A particle in a convex pentagon

The vertices are A(0, 0), B(6, 0), C(7, 1), D(6, 2) and E(1, 2). Bound the lowest eigenvalue λ of the continuum −∇² with hard walls.

Bounds are rounded outwards (lower ones down, upper ones up), and mean energies are rounded up. Gaps and errors come from the printed bounds.

Each side has a linear function d that vanishes on it, and a point's distance from it is d/|∇d|.

side | function | length | value at (3, 1) | length/distance
AB | d₁ = y | 6 | 1 | 6
BC | d₂ = y + 6 − x | √2 | 4 | 1/2
CD | d₃ = 8 − x − y | √2 | 4 | 1/2
DE | d₄ = 2 − y | 5 | 1 | 5
EA | d₅ = 2x − y | √5 | 5 | 1

The area is S = 12, the perimeter P = 16.064, and the last column adds up to Q = 13.000. As d₁ + d₄ = 2, the inradius is R ≤ 2/(1 + 1) ≤ 1.000. With j = 2.4048255… the first zero of J₀, the classical inequalities for convex regions give:

name | inequality | bound
Hersch | λ ≥ (π/2R)² | 2.467
Makai | λ ≥ (πP/4S)² | 1.105
Faber–Krahn | λ ≥ πj²/S | 1.514
Pólya–Szegő | λ ≤ j²Q/2S | 3.133
Pólya | λ ≤ (πP/2S)² | 4.422

Next, |∇ψ|² = (∂yψ)² + (∂xψ)². The longest chords in these directions are 2×(0, 1) (between E and (1, 0)) and (13/2)×(1, 0) (between C and (1/2, 1)). On a chord t×v, the squared derivative along v costs at least π²/t², so λ ≥ π²(1/4 + 4/169) ≥ 2.701.

Barta's bound is the infimum of −∇²φ/φ for a positive φ. With φ = d₁ d₃^0.1 d₄^0.9 d₅^0.2 that ratio is

0.18/d₃² + 0.09/d₄² + 0.8/d₅² + 0.2/(d₁d₃) + 1.8/(d₁d₄) + 0.4/(d₁d₅) − 0.18/(d₃d₄) + 0.04/(d₃d₅) − 0.36/(d₄d₅).

Exact Bernstein coefficients on 17 triangles show it to be at least 1.93. At (3.8, 1), where d = (1, 3.2, 3.2, 1, 6.6), it is 1.940. This bound is below Hersch's.

Crouzeix–Raviart elements prove λ₂ ≥ 3.55, so Temple's bound is mean − variance/(3.55 − mean). The trial states are d₁d₂d₃d₄d₅ times a polynomial. The mean energy and variance below belong to the polynomial that is best for Temple, and Rayleigh's upper bound has its own.

degree | terms | mean | variance | Temple | Rayleigh | gap/Rayleigh | time
0 | 1 | 2.961 | 2.62 | no bound | 2.961 | – | 5 ms
1 | 3 | 2.765 | 0.455 | 2.185 | 2.764 | 21% | 5 ms
2 | 6 | 2.841 | 0.249 | 2.489 | 2.757 | 9.7% | 7 ms
4 | 15 | 2.8385 | 0.137 | 2.645 | 2.752 | 3.9% | 10 ms
6 | 28 | 2.849 | 0.120 | 2.677 | 2.749 | 2.6% | 20 ms
8 | 45 | 2.853 | 0.109 | 2.696 | 2.74831 | 1.9% | 30 ms

Lehmann–Goerisch with 551 quintic finite-element functions gives 2.747867 ≤ λ ≤ 2.747873. Measured from the latter, Temple's error at degree 8 is about 120 times Rayleigh's. At D, with 135.0°, ψ grows as r^1.33, but these polynomials as r².